Three-spin clusters in a Heisenberg magnet on a wheel with five spokes

Site i has spin sᵢ and spin vector Sᵢ (ħ = 1). Enclose the lowest eigenvalue E₀ of
  (a) H = S₁·S₂ + S₁·S₅ + S₁·S₆ + S₂·S₃ + S₂·S₆ + S₃·S₄ + S₃·S₆ + S₄·S₅ + S₄·S₆ + S₅·S₆, with all spins 1/2
  (b) H = 2S₁·S₂ + 2S₁·S₅ + 2S₁·S₆ + 4S₂·S₃ + S₂·S₆ + 4S₃·S₄ + 2S₃·S₆ + S₄·S₅ + 2S₄·S₆ + 2S₅·S₆, with all spins 1/2

Bounds are rounded outwards (lower ones down, upper ones up). Percentages come from the rounded numbers as printed.

(a) Giving each term its own lowest eigenvalue, E₀ ≥ −15/2. On the doublets of three spins ½, the swaps 2Sᵢ·Sⱼ + ½ act as reflections in mirrors 60° apart. So a cluster with couplings u, v, w has the levels −(u + v + w)/4 ± R/2, with R² = u² + v² + w² − uv − uw − vw, and a quartet at (u + v + w)/4. Split H into these parts:
  (1/4)S₁·S₂ + (1/4)S₂·S₃ has R² = 1/16 + 1/16 − 1/16 = 1/16, minimum −1/4
  (1/4)S₁·S₂ + (1/4)S₁·S₅ has R² = 1/16, minimum −1/4
  (1/2)S₁·S₂ + (1/2)S₁·S₆ + (1/2)S₂·S₆ has R² = 1/4 + 1/4 + 1/4 − 1/4 − 1/4 − 1/4 = 0, minimum −3/8
  (1/4)S₁·S₅ + (1/4)S₄·S₅ has R² = 1/16, minimum −1/4
  (1/2)S₁·S₅ + (1/2)S₁·S₆ + (1/2)S₅·S₆ has R² = 0, minimum −3/8
  (1/4)S₂·S₃ + (1/4)S₃·S₄ has R² = 1/16, minimum −1/4
  (1/2)S₂·S₃ + (1/2)S₂·S₆ + (1/2)S₃·S₆ has R² = 0, minimum −3/8
  (1/4)S₃·S₄ + (1/4)S₄·S₅ has R² = 1/16, minimum −1/4
  (1/2)S₃·S₄ + (1/2)S₃·S₆ + (1/2)S₄·S₆ has R² = 0, minimum −3/8
  (1/2)S₄·S₅ + (1/2)S₄·S₆ + (1/2)S₅·S₆ has R² = 0, minimum −3/8
The shared terms add up: 1/4 + 1/4 + 1/2 = 1 for S₁·S₂, S₂·S₃, S₁·S₅, S₄·S₅, S₃·S₄; 1/2 + 1/2 = 1 for S₁·S₆, S₂·S₆, S₅·S₆, S₃·S₆, S₄·S₆. So E₀ ≥ −25/8 = −3.125.

For an upper bound, take −2a + 3b − c, where a = (1,2)(3,4)(5,6), b = (1,2)(3,6)(4,5), c = (1,4)(2,6)(3,5) are products of singlets (↑↓ − ↓↑)/√2. Between two of them, Sᵢ·Sⱼ is −3/4 or 3/4 times the overlap if their bonds link i to j in an odd or even number of steps, and otherwise 0. So
  ⟨a|H|a⟩ = (3/4)(−1 − 1 − 1) = −9/4
  ⟨a|b⟩ = −1/2, ⟨a|H|b⟩ = (−3/8)(−1 − 1 − 1 − 1 + 1 − 1) = 3/2
  ⟨a|c⟩ = 1/4, ⟨a|H|c⟩ = (3/16)(−1 − 1 + 1 − 1 − 1 − 1 + 1 + 1 − 1 − 1) = −3/4
  ⟨b|H|b⟩ = (3/4)(−1 − 1 − 1) = −9/4
  ⟨b|c⟩ = 1/4, ⟨b|H|c⟩ = (3/16)(−1 + 1 + 1 + 1 − 1 + 1 − 1 − 1 − 1 + 1) = 0
  ⟨c|H|c⟩ = (3/4)(−1) = −3/4
and ⟨H⟩ = [4·(−9/4) − 12·(3/2) + 4·(−3/4) + 9·(−9/4) − 3/4]/[4 − 12·(−1/2) + 4·(1/4) + 9 − 6·(1/4) + 1] = −34/13 ≤ −2.6153.

Hence −3.125 ≤ E₀ ≤ −2.6153, a gap of 19% of the trial energy's depth below the spectrum's mean (at 0). Numerically (uncertified) E₀ ≈ −2.6180, so the lower bound has over 99% of the slack.

(b) Term by term, E₀ ≥ −33/2. Split H into these parts:
  (5/4)S₁·S₂ + (5/4)S₂·S₃ has R² = 25/16 + 25/16 − 25/16 = 25/16, minimum −5/4
  (1/4)S₁·S₂ + (1/4)S₁·S₅ has R² = 1/16, minimum −1/4
  (1/2)S₁·S₂ + (1/2)S₁·S₆ + (1/2)S₂·S₆ has R² = 0, minimum −3/8
  (1/4)S₁·S₅ + (1/4)S₄·S₅ has R² = 1/16, minimum −1/4
  (3/2)S₁·S₅ + (3/2)S₁·S₆ + (3/2)S₅·S₆ has R² = 9/4 + 9/4 + 9/4 − 9/4 − 9/4 − 9/4 = 0, minimum −9/8
  (9/4)S₂·S₃ + (9/4)S₃·S₄ has R² = 81/16 + 81/16 − 81/16 = 81/16, minimum −9/4
  (1/2)S₂·S₃ + (1/2)S₂·S₆ + (1/2)S₃·S₆ has R² = 0, minimum −3/8
  (1/4)S₃·S₄ + (1/4)S₄·S₅ has R² = 1/16, minimum −1/4
  (3/2)S₃·S₄ + (3/2)S₃·S₆ + (3/2)S₄·S₆ has R² = 0, minimum −9/8
  (1/2)S₄·S₅ + (1/2)S₄·S₆ + (1/2)S₅·S₆ has R² = 0, minimum −3/8
Here 5/4 + 1/4 + 1/2 = 2 for S₁·S₂; 5/4 + 9/4 + 1/2 = 4 for S₂·S₃; 1/4 + 1/4 + 3/2 = 2 for S₁·S₅; 1/2 + 3/2 = 2 for S₁·S₆, S₃·S₆; 1/2 + 1/2 = 1 for S₂·S₆; 1/4 + 1/4 + 1/2 = 1 for S₄·S₅; 3/2 + 1/2 = 2 for S₅·S₆, S₄·S₆; 9/4 + 1/4 + 3/2 = 4 for S₃·S₄. So E₀ ≥ −61/8 = −7.625.

For an upper bound, take −3a + 4b + c, where a = (1,5)(2,3)(4,6), b = (1,2)(3,4)(5,6), c = (1,6)(2,4)(3,5). So
  ⟨a|H|a⟩ = (3/4)(−2 − 4 − 2) = −6
  ⟨a|b⟩ = −1/4, ⟨a|H|b⟩ = (−3/16)(−2 − 2 + 2 − 4 − 1 − 4 + 2 + 1 − 2 − 2) = 9/4
  ⟨a|c⟩ = 1/4, ⟨a|H|c⟩ = (3/16)(−2 − 2 − 2 − 4 + 1 + 4 − 2 − 1 − 2 + 2) = −3/2
  ⟨b|H|b⟩ = (3/4)(−2 − 4 − 2) = −6
  ⟨b|c⟩ = −1/4, ⟨b|H|c⟩ = (−3/16)(−2 + 2 − 2 + 4 + 1 − 4 + 2 + 1 − 2 − 2) = 3/8
  ⟨c|H|c⟩ = (3/4)(−2) = −3/2
and ⟨H⟩ = [9·(−6) − 24·(9/4) − 6·(−3/2) + 16·(−6) + 8·(3/8) − 3/2]/[9 − 24·(−1/4) − 6·(1/4) + 16 + 8·(−1/4) + 1] = −129/19 ≤ −6.7894.

Hence −7.625 ≤ E₀ ≤ −6.7894, a gap of 12% of the trial energy's depth below the spectrum's mean (at 0). Numerically E₀ ≈ −6.7962, so the lower bound has over 99% of the slack.